22 free fermions in a polyomino of 15 squares

· · · · A ·
B C D E F G
H I J K L ·
· M N O · ·

A to O are unit squares. Spinless fermions fill the lowest 22 levels λₙ of the continuum −∇² in their union, which has hard walls. Bound each level and the total energy. Which level is sin πx sin πy?

Bounds are rounded outwards (lower ones down, upper ones up). Gaps and percentages come from the printed bounds.

With area 15, the Li–Yau bound on the sum is 2π×22²/15 ≥ 202.7. Cutting the region into rectangles, and freeing each side that isn't entirely wall, lowers every level. A rectangle's levels are π² times the sum of (half-waves/length)² along x and y:

piece | size | hard on | levels/π²
A | 1×1 | left, right, top | 1 + (1/2)² = 5/4; too high: 1 + (3/2)² = 13/4
BH | 1×2 | left, bottom, top | (1/2)² + (1/2)² = 1/2; (1/2)² + 1 = 5/4; too high: (1/2)² + (3/2)² = 5/2
CDEIJKMNO | 3×3 | bottom, top | 0 + (1/3)² = 1/9; (1/3)² + (1/3)² = 2/9; 0 + (2/3)² = 4/9; (1/3)² + (2/3)² = 5/9; (2/3)² + (1/3)² = 5/9; (2/3)² + (2/3)² = 8/9; 0 + 1 = 1; (1/3)² + 1 = 10/9; 1 + (1/3)² = 10/9; (2/3)² + 1 = 13/9; 1 + (2/3)² = 13/9; 0 + (4/3)² = 16/9; (1/3)² + (4/3)² = 17/9; (4/3)² + (1/3)² = 17/9; too high: 1 + 1 = 2
FL | 1×2 | bottom | 0 + (1/4)² = 1/16; 0 + (3/4)² = 9/16; 1 + (1/4)² = 17/16; 0 + (5/4)² = 25/16; 1 + (3/4)² = 25/16; too high: 1 + (5/4)² = 41/16
G | 1×1 | right, bottom, top | (1/2)² + 1 = 5/4; too high: (3/2)² + 1 = 13/4

Hard partitions raise every level:

piece | size | levels/π²
A, G | 1×1 | 1 + 1 = 2; too high: 1 + 2² = 5
BCDEFHIJKL | 5×2 | (1/5)² + (1/2)² = 29/100; (2/5)² + (1/2)² = 41/100; (3/5)² + (1/2)² = 61/100; (4/5)² + (1/2)² = 89/100; (1/5)² + 1 = 26/25; (2/5)² + 1 = 29/25; 1 + (1/2)² = 5/4; (3/5)² + 1 = 34/25; (4/5)² + 1 = 41/25; (6/5)² + (1/2)² = 169/100; 1 + 1 = 2; (7/5)² + (1/2)² = 221/100; (1/5)² + (3/2)² = 229/100; (2/5)² + (3/2)² = 241/100; (6/5)² + 1 = 61/25; (3/5)² + (3/2)² = 261/100; too high: (8/5)² + (1/2)² = 281/100
MNO | 3×1 | (1/3)² + 1 = 10/9; (2/3)² + 1 = 13/9; 1 + 1 = 2; (4/3)² + 1 = 25/9; too high: (5/3)² + 1 = 34/9

Crouzeix–Raviart levels μₙ on triangles of diameter at most h give 1/λₙ ≤ 1/μₙ + (0.1893h)² (Liu). This proves λ₂₅ ≥ 26.7, which lets the Lehmann–Goerisch method turn 24 piecewise polynomial Ritz functions into lower bounds. Level by level, there are four lower bounds and two upper ones:

n | ≥ cut | ≥ enclosing 6×4 box | ≥ Liu | ≥ Lehmann | ≤ Ritz | ≤ partitioned
1 | 0.61 | 0.89 | 1.76 | 1.7713 | 1.7714 | 2.87
2 | 1.09 | 1.71 | 3.35 | 3.3877 | 3.3878 | 4.05
3 | 2.19 | 2.74 | 4.62 | 4.6591 | 4.6592 | 6.03
4 | 4.38 | 3.08 | 5.78 | 5.8357 | 5.8358 | 8.79
5 | 4.93 | 3.56 | 6.64 | 6.7114 | 6.7115 | 10.27
6 | 5.48 | 4.93 | 8.41 | 8.5240 | 8.5242 | 10.97
7 | 5.48 | 5.00 | 9.34 | 9.4576 | 9.4578 | 11.45
8 | 5.55 | 5.82 | 10.50 | 10.6022 | 10.6023 | 12.34
9 | 8.77 | 6.64 | 11.29 | 11.4333 | 11.4334 | 13.43
10 | 9.86 | 6.85 | 12.32 | 12.5121 | 12.5123 | 14.26
11 | 10.48 | 7.47 | 12.64 | 12.8088 | 12.8090 | 16.19
12 | 10.96 | 8.01 | 14.33 | 14.5784 | 14.5786 | 16.68
13 | 10.96 | 9.32 | 15.07 | 15.2975 | 15.2977 | 19.74
14 | 12.33 | 9.93 | 16.17 | 16.4430 | 16.4432 | 19.74
15 | 12.33 | 10.14 | 16.28 | 16.5314 | 16.5316 | 19.74
16 | 12.33 | 10.48 | 18.19 | 18.4483 | 18.4493 | 19.74
17 | 14.25 | 10.96 | 19.35 | 19.7391 | 19.7393 | 21.82
18 | 14.25 | 12.33 | 19.62 | 20.0249 | 20.0257 | 22.61
19 | 15.42 | 12.33 | 20.67 | 21.0703 | 21.0716 | 23.79
20 | 15.42 | 12.40 | 20.97 | 21.3633 | 21.3654 | 24.09
21 | 17.54 | 14.05 | 22.73 | 23.2695 | 23.2717 | 25.76
22 | 18.64 | 14.25 | 23.83 | 24.4034 | 24.4075 | 27.42

Below, bracketing sums the cut and partitioned columns, and the finer Liu row and the last row sum theirs. The other rows are separate runs. Rows with a polynomial degree use Lehmann–Goerisch and Ritz, on meshes that are plain or graded towards the re-entrant corners. Liu's totals are compared with the last upper bound.

method | size | total ≥ | total ≤ | gap/upper | time
bracketing | 5 and 4 pieces | 213 | 352 | 39% | –
Liu, h = 0.50 | 340 edges | 238.6 | – | 20% | 60 ms
Liu, h = 0.13 | 5680 edges | 293.8 | – | 1.7% | 0.7 s
degree 2 | 101 functions | no bound, as Ritz value 24 is 31.13 | 329.5 | – | 6 ms
degree 3 | 241 functions | 281 | 302 | 7.0% | 20 ms
degree 3, graded | 751 functions | 290.0 | 300.0 | 3.3% | 60 ms
degree 5, graded | 3601 functions | 298.872 | 298.887 | 0.0050% | 0.3 s

The function sin πx sin πy vanishes on every grid line, so 2π² = 19.739… is an exact level. Only the enclosure of λ₁₇ contains it, so it is that level, and simple. It has 15 nodal domains, where Courant's theorem allows 17.